Delsarte–Yudin bounds for 141 particles on the sphere S⁴ with the Gaussian core exp(−3r²)

N = 141 classical particles lie on the unit sphere in ℝ⁵, and r is the chord between two. The energy E sums exp(−3r²) over all 9870 pairs, and E₀ is its minimum.

Bounds are rounded outwards (lower ones down, upper ones up). Gaps come from the printed bounds.

With t = x·y = 1 − r²/2, a pair has f(t) = exp(6t − 6). The zonal polynomials of S⁴ are P₁ = t, P₂ = (5t² − 1)/4, P₃ = (7t³ − 3t)/4, P₄ = (21t⁴ − 14t² + 1)/8, P₅ = (33t⁵ − 30t³ + 5t)/8, P₆ = (429t⁶ − 495t⁴ + 135t² − 5)/64, P₇ = (715t⁷ − 1001t⁵ + 385t³ − 35t)/64, … By the addition theorem, each structure factor S_k = 1 + (2/141) Σ_pairs P_k(t) is a sum of squares. For h = Σ c_k P_k,
E = 9940.5 c₀ − 70.5 h(1) + Σ_pairs (f − h) + 70.5 Σ_(k≥1) c_k S_k,
so E₀ ≥ 9940.5 c₀ − 70.5 h(1) if h ≤ f and c₁, c₂, … ≥ 0.

Where should h touch f? The uniform moments are ⟨t^j⟩ = 0, 1/5, 0, 3/35, 0, 1/21, 0, 1/33, 0, … If S₁ to S_m vanished, a particle's 140 partners would have Σ t^j = 141⟨t^j⟩ − 1 = −1, 136/5, −1, 388/35, −1, 40/7, −1, 36/11, −1, … up to j = m. Rule m, the Gauss or Radau quadrature for these sums, puts w partners at each root t of a polynomial. As f's derivatives are nonnegative, its Hermite interpolant there is an h ≤ f. Each has c_k ≥ 0, and proves E₀ ≥ 70.5 Σ w f. The last column is the rule's own 1 + Σ w P_(m+1)(t), which no real configuration can make negative. All entries are calculated from the unrounded t and w.
m | polynomial | t (w) | f(t) | lower bound | S_(m+1)
1 | 140t + 1 | −0.007 (140) | 0.002375 | 23 | −34
2 | (t + 1)(695t − 131) | −1 (23.04), 0.188 (116.96) | 6.144×10⁻⁶, 0.007681 | 63 | −37
3 | 675t² + 20t − 131 | −0.456 (68.78), 0.426 (71.22) | 0.0001611, 0.03193 | 161 | −15
4 | (t + 1)(917t² − 222t − 131) | −1 (6.77), −0.276 (79.66), 0.518 (53.57) | 6.144×10⁻⁶, 0.0004737, 0.05544 | 212.0 | −16
5 | 847t³ + 70t² − 343t − 10 | −0.665 (31.17), −0.029 (73.09), 0.611 (35.74) | 4.587×10⁻⁵, 0.002082, 0.09711 | 255.5 | −7.7
6 | (t + 1)(2331t³ − 497t² − 777t + 71) | −1 (2.59), −0.528 (43.12), 0.088 (65.91), 0.653 (28.38) | 6.144×10⁻⁶, 0.0001045, 0.004214, 0.1243 | 268.62 | −7.3
7 | 1911t⁴ + 420t³ − 1134t² − 140t + 71 | −0.781 (14.52), −0.333 (49.01), 0.208 (54.02), 0.686 (22.45) | 2.281×10⁻⁵, 0.0003367, 0.008653, 0.1519 | 274.57 | −2.8
8 | (t + 1)(2343t⁴ − 12t³ − 1278t² + 4t + 71) | −1 (1.01), −0.694 (20.89), −0.249 (48.79), 0.252 (48.62), 0.696 (20.69) | 6.144×10⁻⁶, 3.857×10⁻⁵, 0.0005567, 0.01126, 0.1611 | 275.464 | −0.11
9 | 1188t⁵ + 1155t⁴ − 660t³ − 630t² + 40t + 35 | −0.986 (1.19), −0.689 (21.05), −0.246 (48.64), 0.253 (48.46), 0.696 (20.66) | 6.663×10⁻⁶, 3.978×10⁻⁵, 0.0005662, 0.01133, 0.1612 | 275.473 | 8.0
At m = 10, the rule has a root outside (−1, 1). Rule 9 has S₁₁ = 0.65, S₁₂ = −3.0, S₁₃ = 0.35, S₁₄ = 2.1, S₁₅ = 0.56.

For an explicit h of degree 6, round the nodes to −1, −0.5, −0.5, 0.1, 0.1, 0.7, 0.7 (doubled where h is tangent). Calculated unrounded and shown to 6 decimals, f's divided differences are
order 0: 0.000006, 0.000123, 0.000123, 0.004517, 0.004517, 0.165299, 0.165299
order 1: 0.000235, 0.00074, 0.007322, 0.027099, 0.267971, 0.991793
order 2: 0.001012, 0.010969, 0.032963, 0.401452, 1.206371
order 3: 0.009052, 0.036656, 0.307074, 1.341533
order 4: 0.025094, 0.225349, 0.862049
order 5: 0.117797, 0.530583
order 6: 0.242815
h = 0.000006 + 0.000235(t + 1) + 0.001012(t + 1)(t + 0.5) + 0.009052(t + 1)(t + 0.5)² + 0.025094(t + 1)(t + 0.5)²(t − 0.1) + 0.117797(t + 1)(t + 0.5)²(t − 0.1)² + 0.242815(t + 1)(t + 0.5)²(t − 0.1)²(t − 0.7)
= 0.002252 + 0.018768t + 0.035316t² + 0.016718t³ + 0.140002t⁴ + 0.384894t⁵ + 0.242815t⁶
= 0.032878 + 0.117574 P₁ + 0.191217 P₂ + 0.209498 P₃ + 0.160066 P₄ + 0.093308 P₅ + 0.036224 P₆.
Here f − h = (t + 1)(t + 0.5)²(t − 0.1)²(t − 0.7)² f⁽⁷⁾(ξ)/5040 ≥ 0, h(1) = 0.840765 and E₀ ≥ 267.5.

Rule 9 violates S₁₂ ≥ 0. Linear programs go further, with h ≤ f proved in interval arithmetic.
degree | k > 9 held at S_k ≈ 0 | nearest shells t (w) with w ≥ 0.01, uncertified | lower bound | next S_k ≤ −0.002 (k ≤ 28) | seconds
12 | 12 | −0.133 (30.07), 0.271 (44.75), 0.698 (20.22) | 275.562 | S₁₃ = −1.4 | 0.08
13 | 11, 12, 13 | −0.041 (22.86), 0.284 (41.41), 0.699 (19.99) | 275.594 | S₁₄ = −0.66 | 0.09
14 | 11, 12, 13, 14 | −0.003 (21.77), 0.291 (39.56), 0.7 (19.89) | 275.606 | S₂₁ = −0.15 | 0.1
21 | 11, 12, 13, 14, 21 | 0.0004 (21.53), 0.291 (39.43), 0.7 (19.89) | 275.607 | – | 0.1

The best of 493 numerical descents has, numerically, 141 inequivalent sites, with t from −0.987 to 0.792. Its verified energy gives 275.607 ≤ E₀ ≤ 276.071. Random positions average 342.71, so the correlation energy (the amount that the upper bound saves) is 66.64. Relative to the correlation energy, the gap is 380% at degree 1, 320% at 2, 173% at 3, 96% at 4, 31% at 5, 11% at 6, 2.3% at 7, 0.91% at 8, 0.90% at 9, 0.76% at 12, 0.72% at 13, 0.70% at 14 and 0.70% at 21.

Of the remaining gap of 0.464, Σ (f − h) supplies 47.8% (all shares are uncertified, and from unrounded values). Here the trial's pairs are assigned to the relaxed optimum's nearest shell in t:
r | partners, relaxed | partners, trial | share of gap
0.775 | 19.9 | 21.21 | 38.8%
1.191 | 39.4 | 36.57 | 7.5%
1.414 | 21.5 | 25.96 | 0.6%
1.615 | 37.3 | 21.15 | 0.1%
1.677 | 2.29 | 18.52 | 0.1%
1.842 | 16.7 | 10.07 | 0.1%
1.909 | 2.10 | 6.13 | 0.3%
2.000 | 0.76 | 0.4 | 0.3%
The S_k supply 52.2%, with 11.8% from those that the next table leaves out. Forbidding P_k at degree 21 adds the last column to the relative gap. A 0 means zero within the solvers' tolerance.
k | c_k | relaxed S_k | trial S_k | share of gap | loss
1 | 0.120 | 0 | 1.1×10⁻⁶ | under 0.1% | 410%
2 | 0.199 | 0 | 1.1×10⁻⁵ | under 0.1% | 349%
7 | 0.0201 | 0 | 0.022 | 6.8% | 8.1%
8 | 0.00460 | 0 | 0.18 | 12.4% | 0.70%
9 | 0 | 1.0 | 2.9 | 0% | 0
10 | 0 | 6.1 | 2.5 | 0% | 0
11 | 0.000861 | 0 | 0.90 | 11.8% | 0.038%
12 | 0.00118 | 0 | 0.52 | 9.4% | 0.20%

No slack term can exceed the gap, so a ground state has S₁ ≤ 0.464/(70.5c₁) ≤ 0.055, or |Σx| ≤ 2.8.